Proving Temple's hypothesis for ¹Σg⁺, ³Σu⁺ and ¹Σu⁺ in Be₂Li⁹⁺ (line, R = 0.8 bohr)

Two electrons move in the continuum around fixed nuclei: Be(1), Li and Be(2) lie on a line in that order, with spacing R, where R = 0.8. In atomic units Ĥ = h₁ + h₂ + 1/r₁₂, with h = −∇²/2 − 4/r_Be(1) − 3/r_Li − 4/r_Be(2). Energies omit the nuclear repulsion, 2·12/0.8 + 16/1.6 = 40. The point group is D∞h, of whose rotations about the z axis only multiples of 45° are used to sort the states. In each of the sectors ¹Σg⁺ (totally symmetric), ³Σu⁺ (transforming like z) and ¹Σu⁺, the levels are E₀ ≤ E₁ ≤ …, with each multiplet counted once. How much repulsion must a bound on E₁ keep for Temple's inequality to bound E₀?

Bounds are rounded outwards (lower ones and ρ down, upper ones up). Gaps and widths come from the printed numbers, and the gaps are rounded up.

For a normalized ψ of K symmetrized correlated Gaussians, λ = ⟨Ĥ⟩ is an upper bound and r = (Ĥ − λ)ψ is the residual. If λ < ρ ≤ E₁, then (Ĥ − E₀)(Ĥ − ρ) ≥ 0, which gives Temple's E₀ ≥ λ − ‖r‖²/(ρ − λ). Even with half its kinetic energy, h is certified to stay above −26. So with T the electrons' kinetic energy and any s > 0, Ĥ + c ≥ (T + s)/2 for c = 52 + s/2. Dividing the product by Ĥ + c discounts the residual's short wavelengths, and gives the weighted bound E₀ ≥ λ − μ(ρ + c)/(ρ − λ) for a certified μ ≥ 2⟨r|(T + s)⁻¹|r⟩. Both norms are rounded up far enough to cover the rounding of λ.

The states of h below −2.74 are counted by the eigenvalues above 1 of its Birman–Schwinger kernel. Expanding that in 1950 Sturmians, with a bound on the rest, shows that eigenvalue number 32 is at most 0.984, so there are only 31: 6×σg + 5×σu + 4×πu + 2×πg + 2×δg + δu + φu. Gaussian orbitals |i⟩ approximate those, and πu + 3×σg + πg + 2×σu + δg more, marked °, allow for correlation. Bounds on their residuals prove h ≥ Σ eᵢ|i⟩⟨i| − 2.74(1 − P), where P projects on all 42. These are the main ones used below, with their radius about the centre of charge, their mean inverse distance from each kind of centre (which shows where they sit) and their e:

orbital | √⟨r²⟩ | ⟨1/r_Be(1)⟩ | ⟨1/r_Li⟩ | e
1σg | 0.674 | 1.84 | 2.32 | −15.543
1σu | 0.850 | 2.38 | 1.33 | −14.241
2σg | 0.762 | 1.90 | 2.52 | −11.496
3σg | 1.3 | 0.88 | 1.09 | −6.562
2σu | 1.5 | 0.98 | 0.96 | −5.839
3σu | 1.3 | 1.16 | 1.02 | −5.110
4σg | 1.7 | 0.83 | 0.92 | −4.916
4σu | 2.6 | 0.55 | 0.57 | −3.313
6σu° | 1.7 | 1.13 | 1.34 | −1.368

Without repulsion a configuration has its bare energy, the sum of its e. A state with an electron outside P is only known to lie above −15.543 − 2.74 = −18.283, a ceiling on every bound from these orbitals. Bazley's projection restores part of the repulsion: by Cauchy–Schwarz, 1/r₁₂ is at least the operator that is (Q r₁₂ Q)⁻¹ on a set Q of configurations and 0 elsewhere, so that replacement lowers every level. A bound is set either by an eigenvalue of the matrix inside Q or by something left outside. Q starts from the lowest two configurations. Each later step adds the lowest one outside if that holds the bound down, and otherwise the one that gains most at that step. The first few give a certificate: with their bare energies D on a diagonal and a rounded matrix M ≥ Q r₁₂ Q, completing squares in D + M⁻¹ − x leaves as many negative ones as there are eigenvalues below x. That is done with the exact M⁻¹ and shown rounded, without terms under 0.0005, and rounding M and x can leave it a little below the table's row for the same configurations. The conclusions use each table's last row, and not these short certificates. Each table also shows how far below λ the two bounds on E₀ fall with that ρ, rounded up.

¹Σg⁺ has 9·10/2 (σg⊗σg) + 7·8/2 (σu⊗σu) + 5·6/2 (πu⊗πu) + 3·4/2 (πg⊗πg) + 3·4/2 (δg⊗δg) + 1·2/2 (δu⊗δu) + 1·2/2 (φu⊗φu) = 102 configurations. With K = 256 (47 s), λ = −29.6418689, ‖r‖² = 0.966, s = 10, c = 57 and μ = 7.51×10⁻⁶.

added to Q | its bare energy | ρ set by | ρ | ρ − λ | Temple gap | weighted gap
nothing |  | (1σu)² | −28.482 | 1.1598689 | 0.833 | 0.0001847
(1σg)² | −15.543 − 15.543 = −31.086 | (1σu)² | −28.482 | 1.1598689 | 0.833 | 0.0001847
(1σu)² | −14.241 − 14.241 = −28.482 | Q's matrix | −27.324 | 2.3178689 | 0.417 | 0.0000962
(2σg)² | −11.496 − 11.496 = −22.992 | Q's matrix | −27.235 | 2.4068689 | 0.402 | 0.0000929
1σu 2σu | −14.241 − 5.839 = −20.080 | Q's matrix | −27.219 | 2.4228689 | 0.399 | 0.0000924
1σg 2σg | −15.543 − 11.496 = −27.039 | Q's matrix | −27.207 | 2.4348689 | 0.397 | 0.0000919
1σg 3σg | −15.543 − 6.562 = −22.105 | Q's matrix | −27.198 | 2.4438689 | 0.396 | 0.0000916
all 102 |  | Q's matrix | −27.089 | 2.5528689 | 0.379 | 0.0000880

Dropping the repulsion already gives ρ > λ. For the first three, with x = −27.238:

rows of M | rows of M⁻¹, to four decimals | diagonal of D + M⁻¹ − x
0.854  −0.322  −0.065 | 1.3644  0.4704  0.2117 | −2.4836
−0.322  1.041  −0.238 | 0.4704  1.1813  0.3288 | −0.0627
−0.065  −0.238  0.948 | 0.2117  0.3288  1.1519 | 5.3979

The quadratic form is about 5.398(v₃ + 0.039v₁ + 0.061v₂)² − 2.492(v₁ − 0.184v₂)² + 0.0013v₂². Outside Q nothing is below 1σg 2σg at −27.039, so E₁ ≥ −27.238, against the table's −27.235.

³Σu⁺ has 9·7 (σg⊗σu) + 5·3 (πu⊗πg) + 3·1 (δg⊗δu) = 81 configurations. With K = 256 (50 s), λ = −28.9151369, ‖r‖² = 1.04, s = 10, c = 57 and μ = 3.08×10⁻⁶.

added to Q | its bare energy | ρ set by | ρ | ρ − λ | Temple gap | weighted gap
nothing |  | 1σu 2σg | −25.737 | 3.1781369 | 0.328 | 0.0000303
1σg 1σu | −15.543 − 14.241 = −29.784 | 1σu 2σg | −25.737 | 3.1781369 | 0.328 | 0.0000303
1σu 2σg | −14.241 − 11.496 = −25.737 | Q's matrix | −24.856 | 4.0591369 | 0.257 | 0.0000244
2σg 2σu | −11.496 − 5.839 = −17.335 | Q's matrix | −24.823 | 4.0921369 | 0.255 | 0.0000243
2σg 3σu | −11.496 − 5.110 = −16.606 | Q's matrix | −24.811 | 4.1041369 | 0.254 | 0.0000242
2σg 6σu° | −11.496 − 1.368 = −12.864 | Q's matrix | −24.802 | 4.1131369 | 0.253 | 0.0000242
2σg 4σu | −11.496 − 3.313 = −14.809 | Q's matrix | −24.789 | 4.1261369 | 0.253 | 0.0000241
all 81 |  | Q's matrix | −24.747 | 4.1681369 | 0.250 | 0.0000239

Dropping the repulsion already gives ρ > λ. For the first three, with x = −24.825:

rows of M | rows of M⁻¹, to four decimals | diagonal of D + M⁻¹ − x
1.294  −0.352  −0.027 | 0.8414  0.2482  0.0546 | −4.1176
−0.352  1.250  −0.257 | 0.2482  0.9008  0.1504 | −0.0112
−0.027  −0.257  1.584 | 0.0546  0.1504  0.6566 | 8.1466

The quadratic form is about 8.147(v₃ + 0.007v₁ + 0.018v₂)² − 4.118(v₁ − 0.060v₂)² + 0.0009v₂². Outside Q nothing is below 1σg 2σu at −21.382, so E₁ ≥ −24.825, against the table's −24.823.

¹Σu⁺ has 9·7 (σg⊗σu) + 5·3 (πu⊗πg) + 3·1 (δg⊗δu) = 81 configurations. With K = 256 (46 s), λ = −27.8448340, ‖r‖² = 0.985, s = 10, c = 57 and μ = 5.17×10⁻⁶.

added to Q | its bare energy | ρ set by | ρ | ρ − λ | Temple gap | weighted gap
nothing |  | 1σu 2σg | −25.737 | 2.1078340 | 0.468 | 0.0000767
1σg 1σu | −15.543 − 14.241 = −29.784 | 1σu 2σg | −25.737 | 2.1078340 | 0.468 | 0.0000767
1σu 2σg | −14.241 − 11.496 = −25.737 | Q's matrix | −24.297 | 3.5478340 | 0.278 | 0.0000477
1σg 3σu | −15.543 − 5.110 = −20.653 | Q's matrix | −24.265 | 3.5798340 | 0.276 | 0.0000473
1σg 2σu | −15.543 − 5.839 = −21.382 | Q's matrix | −24.245 | 3.5998340 | 0.274 | 0.0000471
2σg 3σu | −11.496 − 5.110 = −16.606 | Q's matrix | −24.226 | 3.6188340 | 0.273 | 0.0000469
1σu 4σg | −14.241 − 4.916 = −19.157 | Q's matrix | −24.212 | 3.6328340 | 0.272 | 0.0000467
all 81 |  | Q's matrix | −24.022 | 3.8228340 | 0.258 | 0.0000446

Dropping the repulsion already gives ρ > λ. For the first three, with x = −24.268:

rows of M | rows of M⁻¹, to four decimals | diagonal of D + M⁻¹ − x
0.649  −0.192  0.005 | 1.6653  0.4219  0.0436 | −3.8507
−0.192  0.774  −0.156 | 0.4219  1.4304  0.1676 | −0.0386
0.005  −0.156  1.319 | 0.0436  0.1676  0.7778 | 4.3928

The quadratic form is about 4.393(v₃ + 0.010v₁ + 0.038v₂)² − 3.851(v₁ − 0.109v₂)² + 0.0009v₂². Outside Q nothing is below 1σg 2σu at −21.382, so E₁ ≥ −24.268, against the table's −24.265.

Below, E₀ is enclosed by λ and the smallest gap. Separate Ritz calculations bound E₁ from above. The width of E₀'s enclosure is given relative to the ionization energy (the ion's ground energy, from a separate trial function, less this level's upper bound: −15.538 + 29.641 = 14.103 for ¹Σg⁺, −15.538 + 28.915 = 13.377 for ³Σu⁺, −15.538 + 27.844 = 12.306 for ¹Σu⁺).

sector | leading configurations of E₀ → E₁ (uncertified) | E₀ | width | E₁ | E₁ − E₀
¹Σg⁺ | (1σg)² (94%) → (1σu)² (84%) | [−29.6419569, −29.6418689] | 0.00062% | [−27.089, −26.975] | [2.552, 2.667]
³Σu⁺ | 1σg 1σu (over 99%) → 1σu 2σg (99%) | [−28.9151608, −28.9151369] | 0.00018% | [−24.747, −24.714] | [4.168, 4.202]
¹Σu⁺ | 1σg 1σu (97%) → 1σu 2σg (95%) | [−27.8448786, −27.8448340] | 0.00036% | [−24.022, −23.834] | [3.822, 4.011]

The lowest triplet is ³Σu⁺, as the same methods give ³Σg⁺ ≥ −25.910, ³Πu ≥ −22.706, ³Πg ≥ −21.486 and at least −19.822 in every other sector.